A one-dimensional cluster A₃B₂ with contact forces

The real line holds three bosons A of mass 2 and two bosons B of mass 1. H = Σpᵢ²/2mᵢ + Σgᵢⱼδ(xᵢ − xⱼ) over ten pairs (ħ = 1), where g(AA) = 1, g(AB) = −3 and g(BB) = −1. Is A₃B₂ stable, and where is the bottom E of its spectrum?

Decimal bounds, including those on the margin of stability, are rounded outwards (lower ones down, upper ones up). Percentages come from the printed bounds.

A pair of reduced mass μ has the cusp exp(−κ|x|), with κ = −μg: κ(AA) = −1 × 1 = −1, κ(AB) = 3 × 2/3 = 2 and κ(BB) = 1 × 1/2 = 1/2. So AB is bound at −½ × 2 × 3 = −3 and B₂ is bound at −½ × 1/2 × 1 = −1/4.

Hall–Post: the internal kinetic energy is the sum of the pairs' relative ones with weights (mᵢ + mⱼ)/8, and each weight divides that pair's energy. Dropping the AA repulsion leaves E ≥ −6 × 3/(3/8) − (1/4)/(1/4) = −49.

Barta: E is at least the least Hψ/ψ of any positive ψ. The product ψ of the ten cusps cancels every δ, and decays in each gap at the rate a = Σκ of the pairs spanning it. With vᵢ = −∂ᵢ ln ψ/mᵢ, the six orderings up to reflection have
ordering | a | v | Hψ/ψ = −Σ½mv² | probability
AAABB | 2, 6, 12, 13/2 | −1, −2, −3, 11/2, 13/2 | −1 − 4 − 9 − 121/8 − 169/8 = −201/4 | 117/2599
AABAB | 2, 6, 9/2, 13/2 | −1, −2, 3/2, −1, 13/2 | −1 − 4 − 9/8 − 1 − 169/8 = −113/4 | 312/2599
AABBA | 2, 6, 9/2, 2 | −1, −2, 3/2, 5/2, 1 | −1 − 4 − 9/8 − 25/8 − 1 = −41/4 | 1014/2599
ABAAB | 2, 9/2, 9/2, 13/2 | −1, −5/2, 0, −1, 13/2 | −1 − 25/8 − 1 − 169/8 = −105/4 | 416/2599
ABABA | 2, 9/2, 9/2, 2 | −1, −5/2, 0, 5/2, 1 | −1 − 25/8 − 25/8 − 1 = −33/4 | 676/2599
BAAAB | 13/2, 9/2, 9/2, 13/2 | −13/2, 1, 0, −1, 13/2 | −169/8 − 1 − 1 − 169/8 = −177/4 | 64/2599
The least value, in AAABB, proves E ≥ −201/4 = −50.2500. The probabilities go as 1/Πa, halved for ABABA and BAAAB with no separate mirror image, and averaging gives E ≤ −177663/10396 ≤ −17.0895.

The v need not be a gradient. Squaring ∂ᵢ + mᵢvᵢ proves E ≥ −max Σ½mv² whenever the separation speeds of two neighbours, before and after their exchange, add up to at least −2g: −2 for AA, 6 for AB and 2 for BB. The optimum rounds to this, with v reversed and negated in mirror images.
ordering | v | Σ½mv²
AAABB | −0.32, −1.32, −2.32, 3.48, 4.48 | 23.3176
AABAB | −1.39, −2.39, 0.56, 0.76, 5.46 | 23.2844
AABBA | −1.78, −2.78, 0.89, 1.89, 3.19 | 23.255
ABAAB | −2.49, −2.1, 0.95, −0.05, 5.29 | 23.30215
ABABA | −2.99, −2.33, 0, 2.33, 2.99 | 23.3091
BAAAB | −4.61, 1, 0, −1, 4.61 | 23.2521
In ABAAB, for instance, AB has 0.39 + 5.61 = 6 with BAAAB, BA has 3.05 + 2.95 = 6 with AABAB, AA has 2 × (−1) = −2 and AB has 5.34 + 0.66 = 6 with ABABA. Hence E ≥ −23.3176.

For an upper bound, let the rate in a gap depend freely on the two groups that it separates: a = 4 for A–A₂B₂, 5.6 for B–A₃B, 7.5 for A₂–AB₂, 6.1 for AB–A₂B and 10.2 for B₂–A₃.
ordering | probability, rounded to sum to 1 | v | Σ½mv² | contacts Σga
AAABB | 0.1082 | −2, −1.75, −1.35, 4.6, 5.6 | 35.15 | 4 + 7.5 − 30.6 − 5.6 = −24.7
AABAB | 0.1809 | −2, −1.75, 1.4, 0.25, 5.6 | 23.79 | 4 − 22.5 − 18.3 − 16.8 = −53.6
AABBA | 0.2533 | −2, −1.75, 1.4, 2.1, 2 | 14.25 | 4 − 22.5 − 6.1 − 12 = −36.6
ABAAB | 0.2224 | −2, −2.1, 0, 0.25, 5.6 | 21.95 | −12 − 18.3 + 6.1 − 16.8 = −41
ABABA | 0.1557 | −2, −2.1, 0, 2.1, 2 | 12.41 | −12 − 18.3 − 18.3 − 12 = −60.6
BAAAB | 0.0795 | −5.6, −0.25, 0, 0.25, 5.6 | 31.49 | −16.8 + 6.1 + 6.1 − 16.8 = −21.4
The unrounded entries give E ≤ −20.8661, and sums of 3, 8 and 24 such functions, with identical particles told apart and then symmetrized, give −21.1090, −21.4765 and −21.5833 (6.1 s).

Against E ≤ −21.5833, relative gaps are 127% for Hall–Post, 133% for Barta and 7.9% for the unrounded v, whose bound is −23.2877 (10 ms). Dropping the AA repulsion lowers that to −28.294. Uncertified, the optimum's multipliers (and the trial state) give probability 0.220 (0.226) to ABAAB, 0.177 (0.222) to AABBA and 0.206 (0.201) to AABAB, the trial state's three likeliest orderings, while ⟨δ⟩ is 1.23 (1.63) for AA, 2.67 (2.55) for AB and 2.27 (2.18) for BB.

The same bound on the fragments gives thresholds of at least −15.4683 for A + A₂B₂, at least −9.1250 for AB + A₂B, at least −8.9844 for B + A₃B, at least −7.3960 for A₂ + AB₂ and −1/4 for B₂ + A₃. So A₃B₂ is stable, by at least 6.1150, or about 28% of |E|.